Glauber dynamics of the Ising antiferromagnet in a field on the kagome lattice

Every site of the kagome lattice (each site has 4 neighbours) has a spin + or −. A configuration's weight has a factor 1/2 per bond with equal spins and 2 per +. At rate 1 each site is redrawn given the rest. Bound the generator's least nonzero decay rate Δ, for all large periodic systems whose sides are multiples of 6 cells.

All bounds and ranges are rounded outwards (lower limits down, upper ones up). The percentage width comes from the printed bounds.

Dobrushin's bound. A one-site difference between two coupled copies heals at rate 1. It spreads to a neighbour no faster than its influence, the total variation by which it changes that neighbour's law. So Δ ≥ 1 − Σ influence. Throughout, outside neighbours are treated as independent, even if shared or adjacent, which only adds cases. A site's law, as one neighbour (the partner) changes, with one row for each value of its odds:
other neighbours | odds +:− without the partner | P(+) if the partner is +, − | influence
+++ | 1:4 | 1/9, 1/3 | 2/9
++− | 1:1 | 1/3, 2/3 | 1/3
+−− | 4:1 | 2/3, 8/9 | 2/9
−−− | 16:1 | 8/9, 32/33 | 8/99
Here 1 − (4·1/3) is −1/3, so it fails.

Pairs. Minus the generator is a sum H of projectors hₓ = 1 − (conditional average over site x), which commute unless adjacent, so H² ≥ H + Σ{h,h′} over bonds. Also {h,h′} ≥ −c(h + h′), with c the two sites' maximal correlation given the rest. The largest distinct values:
their odds without each other | joint weights | c²
1:1, 1:1 | [[1,2], [2,1]] | 3²/(3·3·3·3) = 1/9
So the largest c equals the largest influence, and this gains nothing on Dobrushin.

Clusters. A semidefinite program shares the products in H² among the bonds and the connected sets of k sites, so that each set's Σb{h,h′} + Σah is ≥ 0 for every boundary. Then Δ ≥ 1 − Σa, summed over the sets that contain a site.
k | shapes | boundary cases | Δ ≥ (each a constant) | Δ ≥ (each a depends on the neighbours) | unknowns in the latter | seconds
2 | 1 | 10 | fails (≈ −0.33) | fails (≈ −0.13) | 8 | 0.02
3 | 2 | 50 | 0.355 | 0.410 | 37 | 0.09
4 | 2 | 136 | 0.364 | 0.416 | 68 | 0.8
5 | 4 | 517 | 0.400 | 0.433 | 154 | 27
Without the positive products of non-neighbours, k = 5 gives 0.426.

Upper bound. Δ ≤ ⟨H²⟩/⟨H⟩ for any test function. Take Σεₓuₓ, with u = 1, −1 on +, − and ε having phases in multiples of π/3 whose differences have mean cosine −1/2 (averaging over the pattern's symmetric images gives every such bond that mean). With dₓ = hₓuₓ, the ratio is 1 + 2Σ_bonds Re(ε*ε′)⟨dd′⟩/Σ_sites |ε|²⟨d²⟩. Each average lies between its extremes over all boundary conditions of a surrounding patch:
patch | ⟨d²⟩ | ⟨dd′⟩ | Δ ≤
7 sites (0.01 s) | 0.563 to 0.809 | 0.127 to 0.236 | 0.687
10 sites (0.01 s) | 0.594 to 0.789 | 0.14 to 0.221 | 0.646
14 sites (0.02 s) | 0.651 to 0.762 | 0.153 to 0.212 | 0.599
20 sites (0.4 s) | 0.704 to 0.752 | 0.168 to 0.203 | 0.554
Per cell, the last is 1 + (−6·0.168)/(3·0.752). So 0.433 ≤ Δ ≤ 0.554, a width of 22% of the upper bound.